Is there a gap in a qubit chain with the move 001 ↔ 100?

Each site of an infinite chain has the states |0⟩, |1⟩, and H = Σhᵢ, where hᵢ acts on 3 consecutive sites as P₁ + P₂, with orthogonal projectors on
P₁: 3|001⟩ − |100⟩
P₂: the span of |010⟩, |011⟩, |111⟩
Bound Δ, the infimum of the positive spectrum over all finite defects and domain walls between zero-energy states.

All bounds are rounded outwards (lower ones down, upper ones up). The percentage width comes from the printed bounds, as does the percentage after “at least”, which is rounded down.

The moves conserve the count N(1). Up to period 3, the repeating pattern on which no term acts is 0.

Upper bounds. H maps a finite defect in such patterns only to other shapes and positions of it, and any positive level among these is at least Δ (z is the Bloch phase per step, tried at ±1). A search of hundreds of defects for low levels gave this example:
- …000 1 000… only hops, in steps of 2. On it 10H = 20 − 3z − 3z⁻¹. At z = 1 this is 7/5.

On 4 sites, h₁+h₂ splits the strings on which it acts into connected classes:
0001 0100: [[9,−3], [−3,11]]/10, characteristic polynomial 10x² − 20x + 9, eigenvalues (10 − √10)/10, (10 + √10)/10
0010 1000: [[19,−3], [−3,1]]/10, characteristic polynomial 10x² − 20x + 1, eigenvalues (10 − 3√10)/10, (10 + 3√10)/10
0011 1001 1100: [[19,−3,0], [−3,10,−3], [0,−3,1]]/10, characteristic polynomial (x − 1)(100x² − 200x + 1), eigenvalues (10 − 3√11)/10, 1, (10 + 3√11)/10
0101 (and 4 more with this spectrum): 1
0111 (and 1 more with this spectrum): 2

On 5 sites, h₁+h₂+h₃ has these classes:
00001 00100 10000: [[9,−3,0], [−3,20,−3], [0,−3,1]]/10, characteristic polynomial 100x³ − 300x² + 191x − 9, eigenvalues 0.0512, 0.830, 2.12
00010 01000: [[19,−3], [−3,11]]/10, eigenvalues 1, 2
00011 01001 01100: [[19,−3,0], [−3,20,−3], [0,−3,11]]/10, eigenvalues 1, 17/10, 23/10
00101 10001 10100: [[19,−3,0], [−3,10,−3], [0,−3,11]]/10, eigenvalues 7/10, 13/10, 2
00110 10010 11000: [[19,−3,0], [−3,20,−3], [0,−3,1]]/10, characteristic polynomial 100x³ − 400x² + 401x − 20, eigenvalues 0.0526, 1.67, 2.28
00111 10011 11001 11100: [[29,−3,0,0], [−3,20,−3,0], [0,−3,10,−3], [0,0,−3,11]]/10, characteristic polynomial (x − 2)(50x³ − 250x² + 346x − 137), eigenvalues 0.702, 1.30, 2, 2.99
01010 (and 4 more with this spectrum): 2
01101 (and 5 more with this spectrum): 1
01111 (and 1 more with this spectrum): 3

A short certificate, checked exactly, is M = −0.02{h₁,h₂} + 0.14{h₂,h₃} + 0.88{h₃,h₄} + 0.15{h₁,h₃} + 0.85{h₂,h₄} + {h₁,h₄} + ΣᵢΣ_P aᵢ(P) Pᵢ ≥ 0, where h = ΣP:
projector | a₁, a₂, a₃, a₄ | 1 − Σa
P₁ | 0.05, 0.15, −1.01, 0.51 | 1.3
P₂ | 0.08, 0.08, 0.15, −0.61 | 1.3
The anticommutators have total weight 1 at each distance up to 3, as in H², and farther terms commute and have products ≥ 0. So the translates of M add up to at most H² − 1.3H, and Δ ≥ 1.3.

Lower bounds. Let εₘ be the least nonzero level of m consecutive terms with open ends. Terms more than 2 apart commute, so their products are ≥ 0, and ‖h‖ ≤ 1. Squaring the block and adding its translates, as Knabe did, then gives Δ ≥ (mεₘ − 2²)/(m − 2), which no length below makes positive. More flexibly, a semidefinite program makes Σᵢⱼhᵢhⱼ/(m − |i − j|) − γΣhᵢ/m + Y⊗1 − 1⊗Y ≥ 0 on the block, where Y acts on the excited states of m − 1 terms, within each class of strings that they connect. Over all translates Y cancels and only distant products are missing, so H² ≥ γH and Δ ≥ γ.
m | largest matrix | εₘ ≥ | in the class of | unknowns in Y | γ | seconds
3 | 4 | 0.0511 | 00001 | 19 | 0.976 | 0.08
4 | 6 | 0.0525 | 000010 | 50 | 1.39999 | 0.1
5 | 10 | 0.0525 | 0000001 | – | not run | 0.03
6 | 15 | 0.0526 | 00000010 | – | not run | 0.07
7 | 21 | 0.0526 | 000000001 | – | not run | 0.1
8 | 35 | 0.0526 | 0000000010 | – | not run | 0.1
9 | 56 | 0.0526 | 00000000001 | – | not run | 0.3

What mattered at m = 4. Each version of that inequality is limited by a worst block state (uncertified), whose products at distance 0, 1, … add up to about the best γ, in units of its energy. With Y = 0 it has 52, 45, 2, 1% of its energy on successive terms, whereas Y forces equal shares.
version | % of its energy in the leading parts of h | products by distance | γ
Y = 0 | P₁: 54, P₂: 46 | 1.000, −1.180, −0.118, ≈0 | none
no products beyond distance 2 | P₂: 100 | 1.000, ≈0, ≈0 | 0.999
full | P₂: 71, P₁: 29 | 1.000, 0.571, −0.171, ≈0 | 1.39999

So 1.39999 ≤ Δ ≤ 7/5, a width of under 0.001% of the upper bound. The level ε₉ ≤ 0.0527, with 52, 46, 1, 1, ≈0, ≈0, ≈0, ≈0, ≈0% of its energy on successive terms, lies at least 96% below Δ: the ends put it inside the bulk gap.